Bottom of the lowest band, from local energies, in a body-centred tetragonal lattice with space group I4cm

A particle in the infinite continuum has H = −∇² + V, where

V = −3 C₁ − 2 C₂
C₁ = sin 2z
C₂ = sin 2x sin y cos z − sin x sin 2y cos z

The coordinates are the phases bᵢ·r of the conventional cell's reciprocal basis, so ∇² = ∂x² + ∂y² + 0.25∂z², with energies in units of ħ²b₁²/2m. Reciprocal vectors G = (h, j, l) have integer entries with h + j + l even, and |G|² = h² + j² + 0.25l². Bound the least energy E₀, which is measured from V's mean.

Bounds are rounded outwards (lower ones down, upper ones up). Percentages come from the printed numbers.

Term by term V ≥ −(3×1 + 2×2) = −7, and subdividing the cell proves V ≥ v = −5.35. To improve on E₀ ≥ −5.35, write H = (∇ + ∇S)†·(∇ + ∇S) + ε, with S real and periodic. Here ε = V + ∇²S − |∇S|² is the local energy of exp(−S). The first term is nonnegative and annihilates exp(−S), so min ε ≤ E₀ ≤ max ε (Barta).

Build S from C₁ and C₂. Each symmetrized wave C below has −∇²C = tC, so its coefficient in ∇Cᵢ·∇Cⱼ is that in CᵢCⱼ times (tᵢ + tⱼ − t)/2.

wave | t | size at most
C₁ | 1 | 1
C₂ | 5.25 | 2
C₃ = cos 2z | 1 | 1
C₄ = cos x cos y | 2 | 1
C₅ = cos x cos y cos 2z | 3 | 1
C₆ = cos 2x + cos 2y | 4 | 2
C₇ = cos 4z | 4 | 1
C₈ = cos 2x cos 2z + cos 2y cos 2z | 5 | 2
C₉ = sin 2x sin y sin z − sin x sin 2y sin z | 5.25 | 2
C₁₀ = sin 2x sin y sin 3z − sin x sin 2y sin 3z | 7.25 | 2
C₁₁ = cos 3x cos y + cos x cos 3y | 10 | 2
C₁₂ = cos 3x cos y cos 2z + cos x cos 3y cos 2z | 11 | 2
C₁₃ = cos 4x + cos 4y | 16 | 2
C₁₄ = cos 4x cos 2z + cos 4y cos 2z | 17 | 2
C₁₅ = cos 3x cos 3y | 18 | 1
C₁₆ = cos 3x cos 3y cos 2z | 19 | 1
C₁₇ = cos 4x cos 2y + cos 2x cos 4y | 20 | 2
C₁₈ = cos 4x cos 2y cos 2z + cos 2x cos 4y cos 2z | 21 | 2

C₁² = 1/2 − (1/2) C₇, so |∇C₁|² = 1/2 + (1/2) C₇
C₁C₂ = (1/2) C₉ + (1/2) C₁₀, so ∇C₁·∇C₂ = (1/4) C₉ − (1/4) C₁₀
C₂² = 1/4 + (1/4) C₃ − (1/4) C₄ − (1/4) C₅ − (1/8) C₆ − (1/8) C₈ + (1/4) C₁₁ + (1/4) C₁₂ − (1/8) C₁₃ − (1/8) C₁₄ − (1/4) C₁₅ − (1/4) C₁₆ + (1/8) C₁₇ + (1/8) C₁₈, so |∇C₂|² = 21/16 + (19/16) C₃ − (17/16) C₄ − (15/16) C₅ − (13/32) C₆ − (11/32) C₈ + (1/16) C₁₁ − (1/16) C₁₂ + (11/32) C₁₃ + (13/32) C₁₄ + (15/16) C₁₅ + (17/16) C₁₆ − (19/32) C₁₇ − (21/32) C₁₈

For S = s₁C₁ + s₂C₂, ε has mean −0.5 s₁² − 1.3125 s₂², and its terms include C₁ times −3 − s₁ and C₂ times −2 − 5.25 s₂.

The coefficients −3 and −8/21 would make ∇²S cancel V. Tuned for a term-by-term estimate, S = −0.12 C₁ − 0.38 C₂ gives
ε = −0.196725 − 2.88 C₁ − 0.005 C₂ − 0.171475 C₃ + 0.153425 C₄ + 0.135375 C₅ + 0.0586625 C₆ − 0.0072 C₇ + 0.0496375 C₈ − 0.0228 C₉ + 0.0228 C₁₀ − 0.009025 C₁₁ + 0.009025 C₁₂ − 0.0496375 C₁₃ − 0.0586625 C₁₄ − 0.135375 C₁₅ − 0.153425 C₁₆ + 0.0857375 C₁₇ + 0.0947625 C₁₈.
The waves add up to at most 4.568 in size, so E₀ ≥ −4.77.

Tuned for the true minimum, S = −C₁ − 0.3 C₂ gives
ε = −0.618125 − 2 C₁ − 0.425 C₂ − 0.106875 C₃ + 0.095625 C₄ + 0.084375 C₅ + 0.0365625 C₆ − 0.5 C₇ + 0.0309375 C₈ − 0.15 C₉ + 0.15 C₁₀ − 0.005625 C₁₁ + 0.005625 C₁₂ − 0.0309375 C₁₃ − 0.0365625 C₁₄ − 0.084375 C₁₅ − 0.095625 C₁₆ + 0.0534375 C₁₇ + 0.0590625 C₁₈.
Subdivision proves −2.63 ≤ ε ≤ 2.5 everywhere.

Since min ε is concave in S, it can be maximized numerically, and then proved by subdivision. The listed waves join S in order of their terms' sizes in the last ε above. The shortfall is measured from the upper end of −2.0434 ≤ E₀ ≤ −2.0433, which Ritz's method and a Schur complement give in 534 fully symmetric functions (the ground state is positive, so it has that symmetry).

waves in S | rounded coefficients of C₁, C₂ | E₀ ≥ | relative shortfall | time
C₁ and C₂ | −1.0, −0.30 | −2.628 | 29% | 0.1 s
+ C₇, C₉ | −1.4, −0.31 | −2.500 | 22% | 0.4 s
+ C₃, C₁₀, C₁₈ | −1.4, −0.32 | −2.380 | 16% | 1.6 s
+ C₄, C₅, C₁₅, C₁₆, C₁₇ | −1.4, −0.35 | −2.221 | 8.7% | 0.6 s
+ C₆, C₈, C₁₁, C₁₂, C₁₃, C₁₄ | −1.4, −0.35 | −2.130 | 4.2% | 0.7 s
+ 18 more from the previous row's ε | −1.5, −0.37 | −2.076 | 1.6% | 1.5 s

Add one wave to C₁ and C₂ and optimize again, for six of the 16 others. C₃ with a rounded coefficient of −0.046 gives E₀ ≥ −2.585 (removing 7.4% of the shortfall), C₇ with −0.087 gives −2.501 (22%), C₁₇ with 0.0059 gives −2.497 (22%) and C₁₈ with 0.0067 gives −2.478 (26%). C₉ and C₁₀ each remove little or nothing.

Second-order perturbation theory gives −3²×(1/2)/1 − 2²×(1/4)/5.25 ≈ −4.690, which is provably too low, by about 130% of |E₀|.